4-state Potts model on the kagome lattice, with J₁, J₂, J₃ and J₃′

The infinite kagome lattice consists of the integer points (x, y) with x and y not both even, with metric R² = x² + xy + y². Each site has one of 4 colours s, and H = Σ J δ(sᵢ, sⱼ), counting each pair once, with couplings labelled by symmetry class.

class | R² | example | pairs per site
1 | 1 | (1,0) to (0,1) | 2
2 | 3 | (−1,0) to (0,1) | 2
3 | 4 | (0,1) to (2,1), a site at its midpoint | 2
3′ | 4 | (−1,0) to (1,0), no site at its midpoint | 1

Bound the ground-state energy per site, E₀, for (J₁, J₂, J₃, J₃′) = (−3, 1, −1, 2), (8, 1, 7, −3), (10, 3, 9, −8), (6, 1, 2, −1), (6, −2, −3, 2) and (4, 1, 1, −1).

With spatial averages P = ⟨δ(sᵢ, sⱼ)⟩, the energy per site is E = 2J₁P₁ + 2J₂P₂ + 2J₃P₃ + J₃′P₃′. An inequality that holds in every state of a small cluster can be averaged over all the cluster's symmetry images. That makes it a linear constraint on these moments in any configuration, periodic or not. Below, a, b, c, … are the values on a cluster's sites, in order, and brackets give the classes of their pairs. Each step adds a constraint that the last optimum violates, and minimizes E again. The steps were picked from a wider search, with the final certificate known.

For (−3, 1, −1, 2), E = −6P₁ + 2P₂ − 2P₃ + 2P₃′. Term by term, E ≥ −8 at the moments (P₁, P₂, P₃, P₃′) = (1, 0, 1, 0).
On the triangle a (1,0), b (−1,1), c (0,1) [ac, bc in class 1; ab in 2], weights 1, 1, −1 give ⟨Σ N²⟩ = 3 − 4P₁ + 2P₂ ≥ 1, or L₁ = 1 − 2P₁ + P₂ ≥ 0. Here N is the total weight of the sites of one colour, and 4 integers with a given sum have the least Σ N² when as equal as possible. It was −1 at the last optimum; now linear programming gives E ≥ −6 at (1, 1, 1, 0).
On the equilateral triangle a (1,0), b (3,0), c (1,2) [ac, bc in 3; ab in 3′], weights 1, 1, −1 give ⟨Σ N²⟩ = 3 − 4P₃ + 2P₃′ ≥ 1, or L₂ = 1 − 2P₃ + P₃′ ≥ 0. It was −1; now E ≥ −5 at (1, 1, 1/2, 0).
On (−1,0), (1,0), (0,1) [bc in 1; ac in 2; ab in 3′], weights 1, 1, −1 give ⟨Σ N²⟩ = 3 − 2P₁ − 2P₂ + 2P₃′ ≥ 1, or L₃ = 1 − P₁ − P₂ + P₃′ ≥ 0. It was −1; now E ≥ −13/3 at (2/3, 1/3, 1/2, 0).
The certificate is E + 13/3 = (8/3)L₁ + L₂ + (2/3)L₃ + (1/3)P₃′, in which no term is negative. From above, a search of periodic cells suggests colour 1 at (1,0), (0,1), (1,1), (3,2), (1,3), (2,3); otherwise colour 2, with periods (4,0), (0,4) (12-site 2×2 cell). Per cell 16 of 24, 8 of 24, 12 of 24 and 0 of 12 pairs are alike, which matches the optimum, so E₀ = −13/3.
Relative to the ordering energy (a uniformly random configuration’s energy minus this one’s), −1 + 13/3 = 10/3, the gap went 110%, 50%, 20%, 0, and dropping one constraint reopens it to 80% (L₁), 30% (L₂) or 20% (L₃). For general couplings the multipliers are (2J₂ − 2J₁)/3 on L₁, −J₃ on L₂, (−2J₁ − 4J₂)/3 on L₃ and (2J₁ + 4J₂ + 3J₃ + 3J₃′)/3 on P₃′. Varying J₃′ alone, the proof holds for J₃′ ≥ 5/3. Below 5/3 the structure is beaten by colour 1 everywhere, with moments (1, 1, 1, 1).

For (8, 1, 7, −3), E = 16P₁ + 2P₂ + 14P₃ − 3P₃′. With L₁ to L₃, E ≥ −3 at (0, 0, 0, 1).
On a (1,0), b (0,1), c (1,1), d (2,1), e (1,2) [ab, ac, bc, cd, ce, de in 1; ad, be in 2; ae, bd in 3], unit weights give ⟨Σ N²⟩ = 5 + 12P₁ + 4P₂ + 4P₃ ≥ 4+1+1+1, or L₄ = −1 + 6P₁ + 2P₂ + 2P₃ ≥ 0. It was −1; now E ≥ −2 at (0, 1/2, 0, 1).
On the sites of L₃, weights −1, 1, 1 give ⟨Σ N²⟩ = 3 + 2P₁ − 2P₂ − 2P₃′ ≥ 1, or L₅ = 1 + P₁ − P₂ − P₃′ ≥ 0. It was −1/2; now E ≥ −3/4 at (1/8, 1/8, 0, 1).
On a (0,−1), b (−1,0), c (1,0), d (0,1), e (1,1) [ab, cd, ce, de in 1; ac, bd in 2; ad, bc in 3′; ae, be in a further class 4, with R² = 7], weights −1, −1, 1, 1, 1 give ⟨Σ N²⟩ = 5 + 8P₁ − 4P₂ − 4P₃′ − 4P₄ ≥ 1, or 1 + 2P₁ − P₂ − P₃′ − P₄ ≥ 0. On a (2,−1), b (1,0), c (−1,1), d (0,1), e (1,1), f (1,2) [ab, bd, be, cd, de, ef in 1; ae, bc, df in 2; ad, bf, ce in 3; ac, af, cf in 4], unit weights give ⟨Σ N²⟩ = 6 + 12P₁ + 6P₂ + 6P₃ + 6P₄ ≥ 4+4+1+1, or −2 + 6P₁ + 3P₂ + 3P₃ + 3P₄ ≥ 0. Adding these two with weights 3 and 1 cancels P₄ and leaves L₆ = 1 + 12P₁ + 3P₃ − 3P₃′ ≥ 0. It was −1/2; now E ≥ −1/3 at (1/6, 0, 0, 1).
On a (2,−1), b (1,0), c (−1,1), d (0,1), e (1,1), f (1,2) [ab, bd, be, cd, de, ef in 1; ae, bc, df in 2; ad, bf, ce in 3; ac, af, cf in 4], unit weights give ⟨Σ N²⟩ = 6 + 12P₁ + 6P₂ + 6P₃ + 6P₄ ≥ 4+4+1+1, or −2 + 6P₁ + 3P₂ + 3P₃ + 3P₄ ≥ 0. On a (0,−1), b (2,−1), c (−1,0), d (1,0), e (0,1), f (1,1) [ac, bd, de, df, ef in 1; ad, bf, ce in 2; ab, be in 3; ae, cd in 3′; af, bc, cf in 4], weights −1, 1, −1, 1, 1, 1 give ⟨Σ N²⟩ = 6 + 10P₁ − 2P₂ − 4P₃′ − 6P₄ ≥ 1+1, or 2 + 5P₁ − P₂ − 2P₃′ − 3P₄ ≥ 0. Adding these two cancels P₄ and leaves L₇ = 11P₁ + 2P₂ + 3P₃ − 2P₃′ ≥ 0. It was −1/6; now E ≥ −2/9 at (1/9, 1/6, 0, 7/9).
The certificate is E + 2/9 = (1/3)L₄ + (5/9)L₆ + (2/3)L₇ + (29/3)P₃. Take colour 1 at (0,−1), (3,−1), (0,1), (1,2), (3,2), (−1,3); colour 2 at (1,−1), (−1,0), (1,0), (3,0), (−1,1), (0,3), (3,3); colour 3 at (4,−1), (1,1), (4,1), (4,3), (−1,4), (1,4), (3,4); otherwise colour 4, with periods (6,0), (0,6) (27-site 3×3 cell). Per cell 6 of 54, 9 of 54, 0 of 54 and 21 of 27 pairs are alike, which matches the optimum, so E₀ = −2/9.
Relative to the ordering energy, 29/4 + 2/9 = 269/36, the gap went 37%, 24%, 7.1%, 1.5%, 0, and dropping one constraint reopens it to 1.5% (L₄), 3.7% (L₆) or 1.5% (L₇). For general couplings the multipliers are (2J₁ − 3J₂ + 4J₃′)/3 on L₄, (4J₁ − 12J₂ + 5J₃′)/9 on L₆, (6J₂ − 2J₁ − 4J₃′)/3 on L₇ and (6J₃ − 2J₁ − J₃′)/3 on P₃. Varying J₂ alone, the proof holds for 2/3 ≤ J₂ ≤ 4/3.

For (10, 3, 9, −8), E = 20P₁ + 6P₂ + 18P₃ − 8P₃′. With L₁ to L₇, E ≥ −48/11 at (2/11, 0, 0, 1).
On a (2,−1), b (1,0), c (−1,1), d (0,1), e (1,1), f (1,2) [ab, bd, be, cd, de, ef in 1; ae, bc, df in 2; ad, bf, ce in 3; ac, af, cf in 4], unit weights give ⟨Σ N²⟩ = 6 + 12P₁ + 6P₂ + 6P₃ + 6P₄ ≥ 4+4+1+1, or −2 + 6P₁ + 3P₂ + 3P₃ + 3P₄ ≥ 0. On a (1,0), b (3,0), c (0,1), d (1,1), e (3,1), f (0,3) [ac, ad, be, cd in 1; bd, df in 2; de in 3; ab, cf in 3′; ae, af, bc, ef in 4; bf, ce in a further class 5, with R² = 9], weights −1, 1, −1, 1, 1, 1 give ⟨Σ N²⟩ = 6 + 4P₂ + 2P₃ − 4P₃′ − 4P₄ ≥ 1+1, or 2 + 2P₂ + P₃ − 2P₃′ − 2P₄ ≥ 0. Adding these two with weights 2 and 3 cancels P₄ and leaves L₈ = 2 + 12P₁ + 12P₂ + 9P₃ − 6P₃′ ≥ 0. It was −20/11; now E ≥ −11/3 at (1/6, 1/6, 0, 1).
The certificate is E + 11/3 = (7/6)L₆ + (1/2)L₈ + 10P₃ + (3/2)(1 − P₃′). Take colour 1 at (0,1), (0,3); colour 2 at (3,1), (1,3); colour 3 at (1,0), (3,0), (1,1), (3,3); otherwise colour 4, with periods (4,0), (0,4) (12-site 2×2 cell). Per cell 4 of 24, 4 of 24, 0 of 24 and 12 of 12 pairs are alike, which matches the optimum, so E₀ = −11/3.
Relative to the ordering energy, 9 + 11/3 = 38/3, the gap went 5.5%, 0, and dropping one constraint reopens it to 1.3% (L₆) or 5.5% (L₈). The simpler choice of colour 1 where 3x + 2y ≡ 1 mod 6; colour 2 for 3; colour 3 for 5; otherwise colour 4 (9-site cell) has moments (0, 0, 1/2, 2/3), so the certificate's nonzero terms are L₆ = 1/2, L₈ = 5/2, P₃ = 1/2 and 1 − P₃′ = 1/3, and it lies (7/6)·(1/2) + (1/2)·(5/2) + 10·(1/2) + (3/2)·(1/3) = 22/3 above the lower bound.

For (6, 1, 2, −1), E = 12P₁ + 2P₂ + 4P₃ − P₃′. With L₁ to L₈, E ≥ 2/3 at (0, 1/2, 0, 1/3).
The certificate is E − 2/3 = L₄ + (1/3)L₆ + 2P₁ + P₃. Take colour 1 at (0,−1), (3,−1), (0,1), (1,2), (3,2), (−1,3); colour 2 at (4,−1), (−1,0), (1,0), (3,1), (1,3), (4,3); colour 3 at (1,−1), (−1,1), (2,1), (2,3), (−1,4), (3,4); otherwise colour 4, with periods (6,0), (0,6) (27-site 3×3 cell). Per cell 0 of 54, 27 of 54, 0 of 54 and 9 of 27 pairs are alike, which matches the optimum, so E₀ = 2/3.
Relative to the ordering energy, 17/4 − 2/3 = 43/12, dropping one constraint reopens the gap to 19% (L₄) or 4.7% (L₆). As P₃′ = 1/3 − (1/3)L₆ + 4P₁ + P₃, any configuration within ε of E₀ has 1/3 − ε ≤ P₃′ ≤ 1/3 + 2ε.

For (6, −2, −3, 2), E = 12P₁ − 4P₂ − 6P₃ + 2P₃′. With L₁ to L₈, E ≥ −7 at (0, 1, 1/2, 0).
On (1,0), (0,1), (2,1) [ab in 1; ac in 2; bc in 3], weights 1, 1, −1 give ⟨Σ N²⟩ = 3 + 2P₁ − 2P₂ − 2P₃ ≥ 1, or L₉ = 1 + P₁ − P₂ − P₃ ≥ 0. It was −1/2; now E ≥ −5 at (0, 1/2, 1/2, 0).
On a (1,0), b (3,0), c (0,1), d (1,1), e (2,1), f (3,1), g (1,2), k (0,3), l (1,3), with [ab] for δ(a, b), add these lines, whose means follow the arrows:
  [ac] + [bf] + [de] + [dg] + [eg] + [kl] → 6P₁
  −([ae] + [bd] + [cg] + [dk] + [el] + [fg]) → −6P₂
  −2([ag] + [bg] + [ce] + [df] + [dl] + [ek]) → −12P₃
  2([ab] + [ck] + [fl]) → 6P₃′
Over 4⁹ states the least sum is −8, so L₁₀ = 4 + 3P₁ − 3P₂ − 6P₃ + 3P₃′ ≥ 0. It was −1/2; now E ≥ −14/3 at (0, 2/3, 1/3, 0).
The certificate is E + 14/3 = 2L₉ + (2/3)L₁₀ + 8P₁. Take colour 1 where 2x + y ≡ 0, 2 mod 4; colour 2 for 1; otherwise colour 3 (6-site cell). Per cell 0 of 12, 4 of 12, 8 of 12 and 2 of 6 pairs are alike, and the moments are (0, 1/3, 2/3, 1/3), so E₀ = −14/3.
Relative to the ordering energy, 1 + 14/3 = 17/3, the gap went 41%, 5.9%, 0, and dropping one constraint reopens it to 5.9% (L₉) or 5.9% (L₁₀). The simpler choice of colour 1 at (1,1); colour 2 at (0,1); otherwise colour 3, with periods (2,0), (0,2) (3-site cell) has moments (0, 0, 1, 1), so the certificate's nonzero term is L₁₀ = 1, and it lies (2/3)·1 = 2/3 above the lower bound.

For (4, 1, 1, −1), E = 8P₁ + 2P₂ + 2P₃ − P₃′. With L₁ to L₁₀, E ≥ 1/4 at (0, 0, 1/2, 3/4).
On the sites of L₁₀, add:
  3([de] + [dg] + [eg]) + 2([ac] + [bf] + [kl]) + [ad] + [be] + [cd] + [ef] + [gk] + [gl] → 21P₁
  [ae] + [bd] + [cg] + [dk] + [el] + [fg] → 6P₂
  [ag] + [bg] + [ce] + [df] + [dl] + [ek] → 6P₃
  −([ab] + [ck] + [fl]) → −3P₃′
Over 4⁹ states the least sum is 1, so L₁₁ = −1 + 21P₁ + 6P₂ + 6P₃ − 3P₃′ ≥ 0. It was −1/4; now E ≥ 1/3 at (0, 0, 1/2, 2/3).
The certificate is E − 1/3 = (1/3)L₁₁ + P₁. Take colour 1 at (1,0); colour 2 at (1,2); colour 3 at (0,1), (0,3); otherwise colour 4, with periods (2,0), (−2,4) (6-site cell). Per cell 0 of 12, 0 of 12, 8 of 12 and 6 of 6 pairs are alike, and the moments are (0, 0, 2/3, 1), so E₀ = 1/3.
Relative to the ordering energy, 11/4 − 1/3 = 29/12, the gap went 3.4%, 0, and dropping one constraint reopens it to 3.4% (L₁₁). The simpler choice of colour 1 at (1,1); colour 2 at (0,1); otherwise colour 3, with periods (2,0), (0,2) (3-site cell) has moments (0, 0, 1, 1), so the certificate's nonzero term is L₁₁ = 2, and it lies (1/3)·2 = 2/3 above the lower bound.

The searches whose results were kept took 0.9 s.